Bound states of a network with eleven attractive vertices and one lead

The wires are AB, BC, EF, GI, KN of length 1; AD, EH, IL of length 2; CE, DG, GJ, IK, JM, MN of length 3. A half-infinite lead starts at A. A continuous ψ has the energy ∫ψ′² + Σαψ(vertex)², with α = −2 at A, B, D, J, M and N; α = −1 at C, F, I, K and L; α = 0 at E, G and H. Count the levels λ = −κ² below the continuum, and bound them.

Bounds on λ and κ are rounded outwards (lower ones down, upper ones up), and for the supersolution κ coth κℓ is rounded down and κ/sinh κℓ up. Percentages come from the printed bounds, and are rounded up.

For given vertex values, named after the vertices, the least energy is approached with ψ linear on the wires and nearly constant on the leads:

−A²/2 + C²/3 − 7D²/6 + 11E²/6 + 5G²/3 + H²/2 + 5I²/6 − 4J²/3 + K²/3 − L²/2 − 4M²/3 − 2N²/3 − 2AB − AD − 2BC − 2CE/3 − 2DG/3 − 2EF − EH − 2GI − 2GJ/3 − 2IK/3 − IL − 2JM/3 − 2KN − 2MN/3
= (1/2)(H − E)² − (1/2)(L + I)² − (1/2)(A + 2B + D)² + 2(B − C/2 + D/2)² − (1/6)(C − 3D + 2E)² + (1/3)(D − 3E − G)² − (E + F + G)² + (F + G)² + (4/3)(G − 3I/4 − J/4)² + (7/12)(I − 3J/7 − 4K/7)² − (32/21)(J + 3K/32 + 7M/32)² + (5/32)(K + M/5 − 32N/5)² − (19/15)(M + 2N/19)² − (134/19)N².

With seven negative squares, there are exactly seven negative levels.

Cutting every wire at its midpoint lowers all levels, and forcing ψ = 0 at a vertex's neighbours raises the lowest. Either way, each attractive vertex is left at the centre of a star, whose κ solves one equation.

vertex | cut star | pinned star
A | κ[1 + tanh(κ/2) + tanh(κ)] = 2, κ ≤ 0.926 | κ[1 + coth(κ) + coth(2κ)] = 2, κ ≥ 0.368
B | κ[2 tanh(κ/2)] = 2, κ ≤ 1.544 | unbound: Σ1/ℓ = 2 ≥ 2
C, K | κ[tanh(κ/2) + tanh(3κ/2)] = 1, κ ≤ 0.816 | unbound: Σ1/ℓ = 4/3 ≥ 1
D | κ[tanh(κ) + tanh(3κ/2)] = 2, κ ≤ 1.142 | κ[coth(2κ) + coth(3κ)] = 2, κ ≥ 0.977
F | κ[tanh(κ/2)] = 1, κ ≤ 1.544 | unbound: Σ1/ℓ = 1 ≥ 1
I | κ[tanh(κ/2) + tanh(κ) + tanh(3κ/2)] = 1, κ ≤ 0.627 | unbound: Σ1/ℓ = 11/6 ≥ 1
J, M | κ[2 tanh(3κ/2)] = 2, κ ≤ 1.082 | κ[2 coth(3κ)] = 2, κ ≥ 0.994
L | κ[tanh(κ)] = 1, κ ≤ 1.2 | κ[coth(2κ)] = 1, κ ≥ 0.957
N | κ[tanh(κ/2) + tanh(3κ/2)] = 2, κ ≤ 1.304 | κ[coth(κ) + coth(3κ)] = 2, κ ≥ 0.787

So −2.39 ≤ λ₁ ≤ −0.988.

For given vertex values, the least energy plus κ²∫ψ² is a quadratic form. Its matrix Q has the diagonal α + κ×(leads) + Σκ coth κℓ and the off-diagonals −κ/sinh κℓ. At κ = 1.17, (κ coth κℓ, κ/sinh κℓ) is (1.419, 0.804) for ℓ = 1; (1.191, 0.228) for ℓ = 2; (1.172, 0.071) for ℓ = 3. Rounded down and applied to (12, 24, 13, 8, 1, 2, 1, 1, 1, 1, 2, 2, 1, 3), Q gives

A: 1.780×12 − 0.804×24 − 0.228×8 = 0.24
B: 0.838×24 − 0.804×(12 + 13) = 0.012
C: 1.591×13 − 0.804×24 − 0.071×1 = 1.316
D: 0.363×8 − 0.228×12 − 0.071×1 = 0.097
E: 3.782×1 − 0.071×13 − 0.804×2 − 0.228×1 = 1.023
F: 0.419×2 − 0.804×1 = 0.034
G: 3.763×1 − 0.071×(8 + 1) − 0.804×1 = 2.32
H: 1.191×1 − 0.228×1 = 0.963
I: 2.782×1 − 0.804×1 − 0.071×2 − 0.228×2 = 1.38
J: 0.344×1 − 0.071×(1 + 1) = 0.202
K: 1.591×2 − 0.071×1 − 0.804×3 = 0.699
L: 0.191×2 − 0.228×1 = 0.154
M: 0.344×1 − 0.071×(1 + 3) = 0.06
N: 0.591×3 − 0.804×2 − 0.071×1 = 0.094

Such a positive vector with no negative row (a supersolution) makes Q positive semidefinite, so λ₁ ≥ −1.3689. In general Q has one negative pivot for each level below −κ². Take the pivots from A to N.

At κ = 1.159 they are 1.75, 0.453, 0.136, 0.026, 3.33, 0.217, 3.49, 1.15, 2.57, 0.321, 1.57, 0.161, 0.306, 0.142, and at 1.158 the negative one is D's −0.00059, so −1.3433 ≤ λ₁ ≤ −1.3409.
At κ = 1.107 they are 1.62, 0.340, −0.495, 0.343, 3.63, 0.193, 3.58, 1.10, 2.43, 0.218, 1.49, 0.109, 0.190, 0.00017, and at 1.106 the negative ones are C's −0.51 and N's −0.0028, so −1.2255 ≤ λ₂ ≤ −1.2232.
At κ = 1.032 they are 1.43, 0.168, −2.85, 0.123, 3.43, 0.125, 3.33, 1.01, 2.22, 0.070, 1.36, 0.034, −0.054, 0.015, and at 1.031 the negative ones are C's −2.9, M's −0.060 and N's −0.0037, so −1.0651 ≤ λ₃ ≤ −1.0629.
At κ = 0.999 they are 1.35, 0.087, −6.98, 0.050, 3.34, 0.096, 3.12, 0.962, 2.12, 0.0044, 1.31, −0.0025, 0.341, −0.292, and at 0.998 the negative ones are C's −7.2, L's −0.0060, M's −0.44 and N's −0.20, so −0.9981 ≤ λ₄ ≤ −0.9960.
At κ = 0.978 they are 1.30, 0.034, −20.3, 0.0047, 3.18, 0.069, 0.584, 0.838, 0.938, −0.082, 1.28, −0.037, 0.207, −0.347, and at 0.977 the negative ones are C's −22, G's −2.4, J's −0.031, L's −0.013 and N's −0.32, so −0.9565 ≤ λ₅ ≤ −0.9545.
At κ = 0.928 they are 1.17, −0.100, 8.74, −0.099, 3.19, 0.034, 3.27, 0.755, 1.95, −0.134, 1.20, −0.071, −0.031, 0.0054, and at 0.927 the negative ones are B's −0.10, D's −0.10, J's −0.14, L's −0.072, M's −0.034 and N's −0.033, so −0.8612 ≤ λ₆ ≤ −0.8593.
At κ = 0.899 they are 1.10, −0.184, 5.33, −0.158, 3.11, 0.0090, 3.16, 0.089, 1.87, −0.191, 1.16, −0.101, −0.108, −0.364, and at 0.898 the negative ones are B's −0.19, D's −0.16, H's −0.0054, J's −0.19, L's −0.10, M's −0.11 and N's −0.37, so −0.8083 ≤ λ₇ ≤ −0.8064.

Against those upper bounds, κ² of the deepest cut stars overstates the binding energies by at most 78%, 95%, 60%, 45%, 37%, 37% and 46%, and the supersolution, with κ set just above the numerical ground state's, overstates the first by at most 2.1%.

With R the inverse of the zero-energy form's matrix, changing one α by −1/Rᵥᵥ makes that form singular, and a level passes through zero.

vertex | α | Rᵥᵥ | the count becomes
A | −2 | 34.84 | 8 for α < about −2.03
B | −2 | 237/67 | 8 for α < −541/237 ≈ −2.28
C | −1 | 34.84 | 8 for α < about −1.03
D | −2 | 304/67 | 8 for α < −675/304 ≈ −2.22
E | 0 | 0 | 7 for every α
F | −1 | 170/67 | 8 for α < −237/170 ≈ −1.39
G | 0 | 103/67 | 8 for α < −67/103 ≈ −0.650
H | 0 | 2 | 8 for α < −1/2
I | −1 | 229/134 | 8 for α < −363/229 ≈ −1.59
J | −2 | −91/134 | 6 for α ≥ −48/91 ≈ −0.527
K | −1 | 35/67 | 8 for α < −102/35 ≈ −2.91
L | −1 | −39/134 | 6 for α ≥ 95/39 ≈ 2.44
M | −2 | −53/67 | 6 for α ≥ −39/53 ≈ −0.736
N | −2 | −19/134 | 6 for α ≥ 96/19 ≈ 5.05